CO₄³⁷⁺ as a centred square: a lower bound from the local energy, built term by term

An electron moves around these fixed nuclei, with positions (x, y, z) in bohr:
  1: charge 6 at (0, 0, 0)
  2: charge 8 at (0.2, 0, 0)
  3: charge 8 at (0, 0.2, 0)
  4: charge 8 at (−0.2, 0, 0)
  5: charge 8 at (0, −0.2, 0)
E is the ground-state energy. In atomic units, without the constant repulsion between the nuclei, H = −∇²/2 + V, where V is the sum over the nuclei of −(charge)/(distance from the nucleus). Write Δ for ∇².
A variational calculation with many Gaussians gives E ≈ −169.4 (computed). The task is to prove a lower bound without a basis set.

Terms that are alike share a coefficient, and are written as sums:
  Σ is over all the nuclei
  Σ_A is over nucleus 1
  Σ_B is over nuclei 2, 3, 4 and 5
  Σ_K is over the pairs (1, 2), (1, 3), (1, 4) and (1, 5), 0.20 apart
  Σ_L is over the pairs (2, 3), (2, 5), (3, 4) and (4, 5), 0.28 apart
  Σ_T is over the triples (1, 2, 3), (1, 2, 5), (1, 3, 4) and (1, 4, 5)
Inside a sum, a, b and d are the electron's distances from the first, second and third nucleus. So |∇a| = 1 and Δa = 2/a, and c = ∇a·∇b is the cosine of the angle between the directions to the two nuclei. Also r² = x² + y² + z².

The local energy of φ = exp(−S) is
  W = Hφ/φ = V + ΔS/2 − |∇S|²/2.
For any state ψ, integration by parts gives ⟨ψ|H − W|ψ⟩ = ∫|∇ψ − ψ∇φ/φ|²/2 ≥ 0, so E ≥ inf W (Barta's inequality). Here S must be finite inside the region. It may have cusps, but no kink across a surface, which would add a delta function to W. W is concave in the coefficients of S, so optimizing them is a convex problem with one constraint for each configuration, and only a few constraints are active. Adding a multiple of f to S changes W at the rate Δf/2 − ∇S·∇f. It can raise the best bound by at most its coefficient times the sum of these rates, weighted by the active constraints' Lagrange multipliers. Limits are for ε → 0⁺. Where W diverges, the constraint is that its leading coefficient is not negative, and the rates are those of that coefficient. The rates use the printed coefficients. Multipliers and optimized values are only computed. The multipliers add up to 1, apart from those where W diverges, and negligible ones are left out. “Proved” means that W ≥ the bound was verified for all configurations by interval arithmetic on boxes, with 1/r as a coordinate far away, and with each pole bounded through its coefficient. Proved bounds are rounded down, and the gaps and their percentages come from the bounds and E as printed.

Start with S = α Σ_A(a) + β Σ_B(a), a product of orbitals on all the nuclei. W's poles at the nuclei must not be negative, so α ≥ 6 and β ≥ 8. But far away all the ∇a are parallel, so |∇S|² tends to at least 1444, and the best bound is only −722. S needs each cusp only near its own nucleus.

Each new term comes from a scan of simple ones, with additive constants sized from the variational calculation. Every candidate in turn is added, with all the coefficients roughly optimized, and one is picked by how close its bound comes to the computed E, with a penalty for a long formula. The other candidates shown are sampled afterwards, favouring those that gain, but leaving out any that beat it or nearly tie. Pairs of the candidates shown are tried too, though some may be skipped. A pair is kept only if it looks clearly better than those tried that include the term picked and have no tiny coefficient. The search also tries dropping a term that it added earlier, or changing any additive constant in it. These tries are reported only when they are adopted.

Round 1. About 150 candidates are tried for a term γf, including these:
  f = ln(0.03 Σ_A(exp(−8a)) + Σ_B(exp(−8a))).
  f = Σ_L(ab/(0.1 + a + b)), Δf = Σ_L(2a/(b(0.1 + a + b)) + 2b/(a(0.1 + a + b)) + 2c/(0.1 + a + b) − 2a(2 + c)/(0.1 + a + b)² − 2b(2 + c)/(0.1 + a + b)² + 4ab(1 + c)/(0.1 + a + b)³).
  f = ln(2 Σ_A(exp(−8a)) + Σ_B(exp(−8a))).
  f = Σ_K((a − b)⁴), Δf = Σ_K(8(a − b)³/a − 8(a − b)³/b + 24(1 − c)(a − b)²).
  f = Σ_K(1/(a + b)), Δf = Σ_K(−2/(a(a + b)²) − 2/(b(a + b)²) + 4(1 + c)/(a + b)³).
With all the coefficients optimized again:
  f | best γ | bound
  ln(0.03 Σ_A(exp(−8a)) + Σ_B(exp(−8a))) | −1.3 | −185.4
  Σ_L(ab/(0.1 + a + b)) | 9.8 | −184.1
  ln(2 Σ_A(exp(−8a)) + Σ_B(exp(−8a))) | −1.4 | −172.4
  Σ_K((a − b)⁴) | −110 | −218.7
  Σ_K(1/(a + b)) | −0.21 | −258.8
Keep ln(2 Σ_A(exp(−8a)) + Σ_B(exp(−8a))), so that S = α Σ_A(a) + β Σ_B(a) + γ ln(2 Σ_A(exp(−8a)) + Σ_B(exp(−8a))).
With γ = −1.42, β = 1.5 and α = −1.84, E ≥ −172.5 is proved, which leaves a gap of 3.1 to the computed E.
At the optimum, the active constraints are:
  (1) (0.057, 0, 0.072), 0.092 from nucleus 1: multiplier 0.79
  (2) (0.255, 0, 0), 0.055 from nucleus 2: multiplier 0.21

Round 2. About 110 candidates are tried for a term δf, including these:
  f = Σ_B(a²/(0.1 + a)), Δf = Σ_B(6/(0.1 + a) − 6a/(0.1 + a)² + 2a²/(0.1 + a)³).
  f = Σ_K(1/(0.05 + ab)), Δf = Σ_K(−2a/(b(0.05 + ab)²) − 2b/(a(0.05 + ab)²) − 2c/(0.05 + ab)² + 2a²/(0.05 + ab)³ + 2b²/(0.05 + ab)³ + 4abc/(0.05 + ab)³).
  f = Σ_T(abd/(a + b + d)²).
  f = ln(Σ(exp(−15a))), for which, with m for the sum, ∇m = Σ((−15 exp(−15a))∇a), Δm = Σ((225 − 30/a) exp(−15a)) and Δf = Δm/m − |∇m|²/m².
  f = 1/Σ(a), for which, with m for the sum, ∇m = Σ((1)∇a), Δm = Σ(2/a) and Δf = 2|∇m|²/m³ − Δm/m².
  f = ln(Σ(1/(0.3 + a)²)), for which, with m for the sum, ∇m = Σ((−2/(0.3 + a)³)∇a), Δm = Σ(6/(0.3 + a)⁴ − 4/(a(0.3 + a)³)) and Δf = Δm/m − |∇m|²/m².
  f = Σ_K(1/(0.02 + ab)), Δf = Σ_K(−2a/(b(0.02 + ab)²) − 2b/(a(0.02 + ab)²) − 2c/(0.02 + ab)² + 2a²/(0.02 + ab)³ + 2b²/(0.02 + ab)³ + 4abc/(0.02 + ab)³).
With all the coefficients optimized again:
  f | rates at (1), (2) | weighted sum | best δ | bound
  Σ_B(a²/(0.1 + a)) | 7.22, −22.6 | 0.96 | 0.70 | −171.79
  Σ_K(1/(0.05 + ab)) | −110, 1200 | 170 | 0.0083 | −171.52
  Σ_T(abd/(a + b + d)²) | −0.66, −2.2 | −0.98 | −0.85 | −171.83
  ln(Σ(exp(−15a))) | 16, −37 | 4.9 | 0.050 | −172.20
  1/Σ(a) | −3.7, 25 | 2.3 | 0.082 | −172.27
  ln(Σ(1/(0.3 + a)²)) | 0.30, 15 | 3.4 | 0.53 | −171.08
  Σ_K(1/(0.02 + ab)) | 1400, 3300 | 1800 | 0.00037 | −171.97
Keep ln(Σ(1/(0.3 + a)²)), so that S = α Σ_A(a) + β Σ_B(a) + γ ln(2 Σ_A(exp(−8a)) + Σ_B(exp(−8a))) + δ ln(Σ(1/(0.3 + a)²)).
With δ = 0.53, γ = −1.66, β = 1.673 and α = −2, E ≥ −171.12 is proved, which leaves a gap of 1.7.
At the optimum, the active constraints are:
  (1) (0, 0.098, 0.095), 0.14 from nuclei 1 and 3: multiplier 0.95
  (2) (0.23, 0, 0), 0.030 from nucleus 2: multiplier 0.05
  (3) (ε, 0, 0), on nucleus 1: εW → α − 5.7γ − 2.73δ − 6 (to three digits), multiplier 1.8
  (4) (0.2 + ε, 0, 0), on nucleus 2: εW → β − 4.84γ − 3.22δ − 8 (to three digits), multiplier 0.53

Round 3. About 90 candidates are tried for a term ηf, including these:
  f = Σ_L((a − b)²), Δf = Σ_L(12 − 4a/b − 4b/a − 4c).
  f = Σ_L(ln(0.005 + (a − b)²)), Δf = Σ_L(4(a − b)/(a(0.005 + (a − b)²)) − 4(a − b)/(b(0.005 + (a − b)²)) + 4(1 − c)/(0.005 + (a − b)²) + 8(a − b)²(c − 1)/(0.005 + (a − b)²)²).
  f = Σ_K(ln(0.005 + ab)), Δf = Σ_K(2a/(b(0.005 + ab)) + 2b/(a(0.005 + ab)) + 2c/(0.005 + ab) − a²/(0.005 + ab)² − b²/(0.005 + ab)² − 2abc/(0.005 + ab)²).
  f = Σ_K(ln(a + b)), Δf = Σ_K(2/(a(a + b)) + 2/(b(a + b)) − 2(1 + c)/(a + b)²).
  f = Σ_A(a²/(0.5 + a)), Δf = Σ_A(6/(0.5 + a) − 6a/(0.5 + a)² + 2a²/(0.5 + a)³).
  f = ln(Σ(a)), for which, with m for the sum, ∇m = Σ((1)∇a), Δm = Σ(2/a) and Δf = Δm/m − |∇m|²/m².
  f = Σ_K(ln(0.05 + (a − b)²)), Δf = Σ_K(4(a − b)/(a(0.05 + (a − b)²)) − 4(a − b)/(b(0.05 + (a − b)²)) + 4(1 − c)/(0.05 + (a − b)²) + 8(a − b)²(c − 1)/(0.05 + (a − b)²)²).
With all the coefficients optimized again:
  f | rates at (1), (2), (3), (4) | weighted sum | best η | bound
  Σ_L((a − b)²) | 3.3, −29, 0, −1.1 | 1.1 | 0.12 | −170.98
  Σ_L(ln(0.005 + (a − b)²)) | −300, −510, 0, −13 | −320 | −0.00020 | −171.02
  Σ_K(ln(0.005 + ab)) | −130, −45, 160, 40 | 180 | 0.0019 | −170.83
  Σ_K(ln(a + b)) | −55, −110, 20, 5.0 | −19 | −0.0050 | −171.00
  Σ_A(a²/(0.5 + a)) | 0.43, −4.7, 0, 0 | 0.17 | 0.60 | −170.98
  ln(Σ(a)) | −5.6, −20, 1.3, 0.86 | −3.5 | −0.038 | −170.97
  Σ_K(ln(0.05 + (a − b)²)) | 58, −110, −18, −4.4 | 15 | 0.043 | −170.66
Keep Σ_K(ln(0.05 + (a − b)²)), so that S = α Σ_A(a) + β Σ_B(a) + γ ln(2 Σ_A(exp(−8a)) + Σ_B(exp(−8a))) + δ ln(Σ(1/(0.3 + a)²)) + η Σ_K(ln(0.05 + (a − b)²)).
With η = 0.04, δ = 0.4, γ = −1.69, β = 1.4 and α = −1.8, E ≥ −170.73 is proved, which leaves a gap of 1.3.
At the optimum, the active constraints are:
  (1) (0, 0.134, 0.082), 0.11 from nucleus 3: multiplier 0.95
  (2) (0.25, 0, 0), 0.050 from nucleus 2: multiplier 0.05
  (3) (ε, 0, 0), on nucleus 1: εW → α − 5.7γ − 2.73δ − 17.8η − 6 (to three digits), multiplier 1.9

Round 4. About 80 candidates are tried for a term ζf, including these:
  f = ln(0.5 Σ_A(exp(−15a)) + Σ_B(exp(−15a))).
  f = x²y²/(0.05 + r²)³, Δf = 2x²/(0.05 + r²)³ + 2y²/(0.05 + r²)³ − 66x²y²/(0.05 + r²)⁴ + 48r²x²y²/(0.05 + r²)⁵.
  f = Σ_L(ln(a² + b²)), Δf = Σ_L(12/(a² + b²) − 4a²/(a² + b²)² − 4b²/(a² + b²)² − 8abc/(a² + b²)²).
  f = Σ_L((a − b)²/(a + b)²), Δf = Σ_L(4(a − b)/(a(a + b)²) − 4(a − b)/(b(a + b)²) + 4(1 − c)/(a + b)² − 4(a − b)²/(a(a + b)³) − 4(a − b)²/(b(a + b)³) + 12(1 + c)(a − b)²/(a + b)⁴).
  f = ln(Σ(a)).
With all the coefficients optimized again:
  f | rates at (1), (2), (3) | weighted sum | best ζ | bound
  ln(0.5 Σ_A(exp(−15a)) + Σ_B(exp(−15a))) | 2.7, −67, −11 | −22 | −0.023 | −170.22
  x²y²/(0.05 + r²)³ | 43, 44, 0 | 43 | 0.011 | −170.20
  Σ_L(ln(a² + b²)) | −16, −220, 0 | −26 | −0.024 | −170.13
  Σ_L((a − b)²/(a + b)²) | 10, 0.073, 0 | 9.5 | 0.0097 | −170.57
  ln(Σ(a)) | −4.2, −30, 1.3 | −3.0 | −0.14 | −170.32
Keep Σ_L(ln(a² + b²)), so that S = α Σ_A(a) + β Σ_B(a) + γ ln(2 Σ_A(exp(−8a)) + Σ_B(exp(−8a))) + δ ln(Σ(1/(0.3 + a)²)) + η Σ_K(ln(0.05 + (a − b)²)) + ζ Σ_L(ln(a² + b²)).
With ζ = −0.024, η = 0.064, δ = 0.42, γ = −1.75, β = 1.439 and α = −1.685, E ≥ −170.14 is proved, which leaves a gap of 0.74.
At the optimum, the active constraints are:
  (1) (0, 0.133, 0.069), 0.096 from nucleus 3: multiplier 0.65
  (2) (0.104, 0.104, 0), 0.14 from nuclei 2 and 3: multiplier 0.18
  (3) (0, 0.3, 0), 0.10 from nucleus 3: multiplier 0.13
  (4) (0, 0, 0.06), 0.060 from nucleus 1: multiplier 0.04
  (5) (ε, 0, 0), on nucleus 1: εW → α − 5.7γ − 2.73δ − 17.8η − 6 (to three digits), multiplier 1.5

Round 5. About 70 candidates are tried for a term κf, including these:
  f = ln(0.5 Σ_A(exp(−10a)) + Σ_B(exp(−10a))).
  f = 1/Σ(1/(0.05 + a)), for which, with m for the sum, ∇m = Σ((−1/(0.05 + a)²)∇a), Δm = Σ(2/(0.05 + a)³ − 2/(a(0.05 + a)²)) and Δf = 2|∇m|²/m³ − Δm/m².
  f = Σ_L(1/(a² + b²)), Δf = Σ_L(−12/(a² + b²)² + 8a²/(a² + b²)³ + 8b²/(a² + b²)³ + 16abc/(a² + b²)³).
  f = Σ_B(1/(0.05 + a²)), Δf = Σ_B(8a²/(0.05 + a²)³ − 6/(0.05 + a²)²).
  f = Σ_L((a − b)⁴), Δf = Σ_L(8(a − b)³/a − 8(a − b)³/b + 24(1 − c)(a − b)²).
With all the coefficients optimized again:
  f | rates at (1), (2), (3), (4), (5) | weighted sum | best κ | bound
  ln(0.5 Σ_A(exp(−10a)) + Σ_B(exp(−10a))) | −8.7, 2.7, 64, −11, −4.8 | −4.5 | −0.061 | −169.99
  1/Σ(1/(0.05 + a)) | −0.092, −0.18, −2.2, 0.47, 0.31 | 0.11 | 0.19 | −170.12
  Σ_L(1/(a² + b²)) | 370, −2900, 1600, 140, 0 | −68 | no gain (meaning under about 1% of what is left to gain)
  Σ_B(1/(0.05 + a²)) | −230, −380, 920, −76, 0 | −100 | −0.0022 | −169.98
  Σ_L((a − b)⁴) | 0.49, −0.077, −0.38, 0, 0 | 0.26 | 1.0 | −169.96
Some of their pairs, including the one that looked best, as κf + νg:
  f | g | best κ, ν | bound
  ln(0.5 Σ_A(exp(−10a)) + Σ_B(exp(−10a))) | Σ_L(1/(a² + b²)) | −0.058, −0.00017 | −169.98
  ln(0.5 Σ_A(exp(−10a)) + Σ_B(exp(−10a))) | Σ_B(1/(0.05 + a²)) | −0.029, −0.0013 | −169.97
  1/Σ(1/(0.05 + a)) | Σ_B(1/(0.05 + a²)) | 0.66, −0.0029 | −169.83
  Σ_B(1/(0.05 + a²)) | Σ_L((a − b)⁴) | −0.00088, 0.70 | −169.93
Keep 1/Σ(1/(0.05 + a)) and Σ_B(1/(0.05 + a²)), so that S = α Σ_A(a) + β Σ_B(a) + γ ln(2 Σ_A(exp(−8a)) + Σ_B(exp(−8a))) + δ ln(Σ(1/(0.3 + a)²)) + η Σ_K(ln(0.05 + (a − b)²)) + ζ Σ_L(ln(a² + b²)) + κ/Σ(1/(0.05 + a)) + ν Σ_B(1/(0.05 + a²)).
With ν = −0.0029, κ = 0.7, ζ = −0.027, η = 0.058, δ = 0.586, γ = −1.742, β = 1.451 and α = −1.51, E ≥ −169.86 is proved, which leaves a gap of 0.46.
At the optimum, the active constraints with the largest multipliers, apart from those where W diverges, are:
  (1) (0, 0.128, 0.043), 0.084 from nucleus 3: multiplier 0.4
  (2) (0, 0, 0.079), 0.079 from nucleus 1: multiplier 0.3
  (3) (0.33, 0, 0), 0.13 from nucleus 2: multiplier 0.15
  (4) (0.16, 0.16, 0.09), 0.19 from nuclei 2 and 3: multiplier 0.08

Round 6. About 50 candidates are tried for a term τf, including these:
  f = ln(0.2 Σ_A(exp(−15a)) + Σ_B(exp(−15a))).
  f = Σ_K(1/(0.005 + ab)), Δf = Σ_K(−2a/(b(0.005 + ab)²) − 2b/(a(0.005 + ab)²) − 2c/(0.005 + ab)² + 2a²/(0.005 + ab)³ + 2b²/(0.005 + ab)³ + 4abc/(0.005 + ab)³).
  f = Σ_K((a − b)²/(a + b)²), Δf = Σ_K(4(a − b)/(a(a + b)²) − 4(a − b)/(b(a + b)²) + 4(1 − c)/(a + b)² − 4(a − b)²/(a(a + b)³) − 4(a − b)²/(b(a + b)³) + 12(1 + c)(a − b)²/(a + b)⁴).
  f = Σ_K(a/(a + b)), Δf = Σ_K(2/(a(a + b)) − 2(2 + c)/(a + b)² − 2a/(b(a + b)²) + 4a(1 + c)/(a + b)³).
With all the coefficients optimized again:
  f | best τ | bound
  ln(0.2 Σ_A(exp(−15a)) + Σ_B(exp(−15a))) | −0.0068 | −169.80
  Σ_K(1/(0.005 + ab)) | −0.0000031 | −169.81
  Σ_K((a − b)²/(a + b)²) | no gain
  Σ_K(a/(a + b)) | −0.017 | −169.77
Keep Σ_K(a/(a + b)), so that S = α Σ_A(a) + β Σ_B(a) + γ ln(2 Σ_A(exp(−8a)) + Σ_B(exp(−8a))) + δ ln(Σ(1/(0.3 + a)²)) + η Σ_K(ln(0.05 + (a − b)²)) + ζ Σ_L(ln(a² + b²)) + κ/Σ(1/(0.05 + a)) + ν Σ_B(1/(0.05 + a²)) + τ Σ_K(a/(a + b)).
With τ = −0.016, ν = −0.0042, κ = 1.74, ζ = −0.028, η = 0.054, δ = 0.653, γ = −1.717, β = 1.394 and α = −1.255, E ≥ −169.79 is proved, which leaves a gap of 0.39.

In all, S = −1.255 Σ_A(a) + 1.394 Σ_B(a) − 1.717 ln(2 Σ_A(exp(−8a)) + Σ_B(exp(−8a))) + 0.653 ln(Σ(1/(0.3 + a)²)) + 0.054 Σ_K(ln(0.05 + (a − b)²)) − 0.028 Σ_L(ln(a² + b²)) + 1.74/Σ(1/(0.05 + a)) − 0.0042 Σ_B(1/(0.05 + a²)) − 0.016 Σ_K(a/(a + b))
gives E ≥ −169.79. The gap is 0.23% of the binding energy, −E.